The low levels of LiH₆⁸⁺ as a centred pentagonal pyramid

Nucleus 1 (charge 1) is at (0,0,0); nuclei 2–6 (charge 1) are at height z = 0, 2.5 from the z axis, at azimuths 0°, 72°, …, 288°; nucleus 7 (charge 3) is at (0,0,1.5). They are held fixed. An electron in ℝ³, at distances r₁, …, r₇ from them, has H = −½Δ − 1/r₁ − … − 1/r₆ − 3/r₇ in atomic units. Which levels lie below −2.53125, and in what order?

Bounds are rounded outwards (lower ones down, upper ones up). Gaps come from the printed bounds, as does the estimate's percentage error, which is rounded down.

The point group C₅v makes the sites within {2–6} equivalent. Its 4 symmetry sectors are named here by a function that belongs to each, about the centroid, (s) being the invariant one and φ the azimuth; (x,y) and (xy) are 2-fold. The second level of (s) is called 2(s). One s orbital on each of the 7 sites spans 3×(s), (x,y) and (xy), and the 21 p orbitals span 4×(s), 5×(x,y), 3×(xy) and (sin 5φ).

Charge 3 alone has shells at −9/2, −9/8 and −1/2, and the others add −2.38 at its site. First-order perturbation theory within each shell is uncertified, and its states needn't resemble the true ones. Matched to each sector's levels by rank, it puts 1(s) near −6.881, 2(s) near −3.909, 1(x,y) near −3.342, 3(s) near −2.911, 2(x,y) near −2.407, 4(s) near −2.336, 1(xy) near −2.232 and 5(s) near −2.154.

By Birman–Schwinger, the levels below −(2.25)²/2 are as many as the eigenvalues above 2.25 of Σ ZᵢPᵢₙ/n, where Zᵢ is site i's charge and Pᵢₙ projects on its shell n of Sturmians (hydrogen orbitals with exponent 2.25) in the inner product of −½Δ + 2.53125. Past shell N, replacing 1/n by 0 can only lower that count, and by 1/(N+1) only raise it. The larger count is finite once 9/(N+1) < 2.25, from N = 4 on. Interval arithmetic gives these numbers of levels in each sector, and of states in all:
N | (s) | (x,y) | (xy) | others | states | time
2 | ≥1 | ≥0 | ≥0 | ≥0 | ≥1 | 5 ms
3 | ≥2 | ≥0 | ≥0 | ≥0 | ≥2 | 6 ms
4 | 2–7 | 1–4 | 0–2 | 0 | 4–19 | 20 ms
6 | 3–5 | 1–2 | 0–1 | 0 | 5–11 | 40 ms
8 | 5 | 2 | 1 | 0 | 11 | 0.1 s
So exactly 11 states, not counting spin, lie below −2.53125.

Moving the exponent from 2.25 until a count changes encloses each level E.
level | N=4 (0.1 s) | N=8 (0.4 s) | N=12 (2.1 s) | functions | last gap/(−E)
1(s) | [−8.90, −5.12] | [−7.28, −6.41] | [−7.03, −6.72] | 582 | 5%
2(s) | [−4.63, −3.29] | [−4.25, −4.07] | [−4.200, −4.146] | 582 | 1%
3(s) | [−3.79, −2.28] | [−3.24, −3.11] | [−3.197, −3.164] | 582 | 1%
4(s) | [−3.57, −1.92] | [−2.95, −2.67] | [−2.85, −2.74] | 582 | 4%
5(s) | [−3.4, −1.7] | [−2.77, −2.57] | [−2.741, −2.702] | 582 | 1%
1(x,y) | [−3.95, −2.70] | [−3.564, −3.513] | [−3.553, −3.541] | 910 | 0.3%
2(x,y) | [−3.53, −1.82] | [−2.89, −2.75] | [−2.857, −2.832] | 910 | 0.9%
1(xy) | [−3.48, −1.98] | [−2.889, −2.807] | [−2.869, −2.851] | 900 | 0.6%
Of 17 pairs of levels in different sectors, these columns order 3, 13 and 15. N = 12 proves 1(s) < 2(s) < 1(x,y) < 3(s) < (1(xy), 2(x,y), 4(s), 5(s), not fully ordered).

The counts are also what Lehmann's method needs. If (H−λ)(H+2.53125) is negative on the span of m independent trial functions of a sector, the top m of its counted levels lie above λ. With Ritz's upper bounds, even-tempered s, p, d and f Gaussians of that symmetry give
1(s) in [−6.899083, −6.898987], 2(s) in [−4.176754, −4.176700], 3(s) in [−3.18266, −3.18250], 4(s) in [−2.79369, −2.79313] and 5(s) in [−2.7325, −2.7311] (231 functions, 17 s);
1(x,y) in [−3.549442, −3.549379] and 2(x,y) in [−2.84897, −2.84870] (208 functions, 37 s);
1(xy) in [−2.86261, −2.86216] (186 functions, 41 s).
Taking the better of each pair of bounds, 1(s) < 2(s) < 1(x,y) < 3(s) < 1(xy) < 2(x,y) < 4(s) < 5(s).

The first excitation, to 2(s), costs between 2.72 and 2.73. The first-order estimate wrongly puts 2(x,y) below 1(xy) and 4(s) below 1(xy). The estimate −2.232 for 1(xy) is at least 22% too high.

With all lengths times 0.5, N = 12 gives 1(s) in [−9.420, −9.347], 2(s) in [−6.08, −6.04], 1(x,y) in [−5.5613, −5.5562], 3(s) in [−4.593, −4.578], 1(xy) in [−3.9918, −3.9832], 2(x,y) in [−3.6634, −3.6579], 4(s) in [−3.5990, −3.5914] and 5(s) in [−3.347, −3.295]. So these levels have the same order at both sizes.